Casimir inequalities for the spin-(½, 1, 1) Heisenberg diamond chain

Each cell n ∈ ℤ has spins aₙ, bₙ and cₙ of lengths ½, 1 and 1 (ħ = 1), and

H = Σₙ [aₙ·bₙ + aₙ·cₙ + bₙ·aₙ₊₁ + cₙ·aₙ₊₁ + bₙ·cₙ].

Bound the ground-state energy per cell, e, in exact rationals by adding angular momenta.

Bounds and percentage ranges are rounded outwards (lower ends down, upper ends up), but a fraction's decimal after ≈ is rounded to the nearest. The gap and percentages come from the printed bounds.

Averaged over n, let x = ⟨aₙ·bₙ + aₙ·cₙ + bₙ·aₙ₊₁ + cₙ·aₙ₊₁⟩/4 and y = ⟨bₙ·cₙ⟩, so that e = 4x + y. A block here is two groups of spins, with one coupling inside each and one between them. The pairs in a group of total length A add up to [A(A + 1) − Σs(s + 1)]/2, and groups of lengths A ≥ B have a scalar product in [−B(A + 1), AB]. A block's lowest level, averaged over its images under the lattice's symmetries, is a linear inequality on the means, and a linear program combines these.

Single bonds give x ≥ −1 and y ≥ −2, so e ≥ −4 − 2 = −6.

Blocks of three spins:
- (a₁ + b₁ + c₁)² ≥ 3/4 (spin ½ or more) puts its three pairs' sum at or above (3/4 − 3/4 − 2×2)/2, so 2x + y ≥ −2 (the last optimum had −4).
- With b₁ + c₁ of length 0, 1 or 2, 4 a₁·(b₁ + c₁) + b₁·c₁ is at least 0 − 2 = −2, −4 − 1 = −5 or −6 + 1 = −5, so 8x + y ≥ −5 (was −10).
Then e = (2/3)(2x + y) + (1/3)(8x + y) ≥ −4/3 − 5/3 = −3. An optimal point is x = −1/2, y = −1. Such blocks of four, five or six gain nothing in x and y alone.

Bring in the uncoupled p = ⟨bₙ·cₙ₊₁ + cₙ·bₙ₊₁⟩/2 and q = ⟨bₙ·bₙ₊₁ + cₙ·cₙ₊₁⟩/2, which must cancel in the end:
- With b₁ + c₁ + b₂ + c₂ of length 0, 1, 2, 3 or 4, 4 a₂·(b₁ + c₁ + b₂ + c₂) + b₁·c₁ + b₁·b₂ + b₁·c₂ + c₁·b₂ + c₁·c₂ + b₂·c₂ is at least −4, −7, −7, −6 or −4, so 8x + y + p + q ≥ −7/2.
- With b₁ + c₁ and b₂ + c₂ of lengths (0, 0), (0, 1), (0, 2), (1, 0), (1, 1), (1, 2), (2, 0), (2, 1) or (2, 2), −3 (b₁ + c₁)·(b₂ + c₂) + b₁·c₁ + 3 b₂·c₂ is at least −8, −5, 1, −7, −7, −4, −5, −8 or −8, so 2y − 3p − 3q ≥ −4.
Then e = (2/7)(2x + y) + (3/7)(8x + y + p + q) + (1/7)(2y − 3p − 3q) ≥ −4/7 − 3/2 − 4/7 = −37/14 ≈ −2.6429. An optimal point is x = −9/28, y = −19/14, p = −4/7, q = 1.

All two-group blocks of up to six among seven consecutive spins (ordered a₁, b₁, c₁, a₂, …), with 9 unknowns, give e ≥ −89/34 ≈ −2.6176 from 4 inequalities, a separate certificate that is not printed. The uncoupled p and q were picked with hindsight, by trying subsets of the means in this program's certificate.

From above, take products of blocks in which two groups at full length are coupled to their least total spin. The projection theorem gives the moments, and a bond between blocks has their product. Periods of 1, 2 and 3 cells were searched.
- Single spins, repeated every cell: point a₁, c₁ up and b₁ down. Then x = (−2×1/2 + 2×1/2)/4 = 0 and y = −1, so e ≤ −1.
- Pairs, repeated every two cells: couple b₁ with a₁ to total spin ½, pointing up, so that ⟨a₁·b₁⟩ = −1, ⟨bᶻ₁⟩ = 2/3 and ⟨aᶻ₁⟩ = −1/6; likewise c₁ with a₂, pointing down; couple b₂ with c₂ to a singlet, so that ⟨b₂·c₂⟩ = −2. Then x = (−2×1 + 4×0 + 2×1/9)/8 = −2/9 and y = (−4/9 − 2)/2 = −11/9, so e ≤ −19/9 ≈ −2.1111.
- Up to five spins, repeated every two cells: couple a₁ + b₁ (spin 3/2) with c₁ + a₂ (spin 3/2) to a singlet, so that, for example, ⟨a₁·a₂⟩ = −5/12, ⟨b₁·c₁⟩ = −5/3 and ⟨a₁·c₁⟩ = −5/6; couple b₂ with c₂ to a singlet, so that ⟨b₂·c₂⟩ = −2. Then x = (2×1/2 + 4×0 − 2×5/6)/8 = −1/12 and y = (−5/3 − 2)/2 = −11/6, so e ≤ −13/6 ≈ −2.1667.

Numerically, locally translation-invariant density matrices on 8 spins certify e ≥ −2.50001 (0.7 s for the best cluster tried), and a matrix-product state of bond dimension 8 certifies e ≤ −2.49999 (0.8 s). The gap between the rational bounds −89/34 (from all two-group blocks) and −13/6 is 0.451, about 18% of |e| ≈ 2.49999. By the numerical bounds, the rational lower bound's own error is 26 to 27% of that gap.

The matrix-product state has x = −0.250, y = −1.500, p = 0.000 and q = 0.000 (uncertified). Its excess over −37/14 is the sum of each inequality's slack times its multiplier:

inequality | slack | multiplier | product
2x + y ≥ −2 | 0.000 | 2/7 | 0.000
8x + y + p + q ≥ −7/2 | 0.000 | 3/7 | 0.000
2y − 3p − 3q ≥ −4 | 1.000 | 1/7 | 0.143

These products, from the rounded means, add up to 0.143.

With coupling J on the y bonds, e = 4x + Jy. Keep to coupled pairs. Other blocks then matter too:
- a₂·(b₁ + c₁ + b₂ + c₂) ≥ −½×(4 + 1), so x ≥ −5/8.

J | optimal x, y | e ≥
0 to 1/2 | −5/8, 0 | −5/2
1/2 to 2 | −1/2, −1 | −2 − J
2 to 4 | 0, −2 | −2J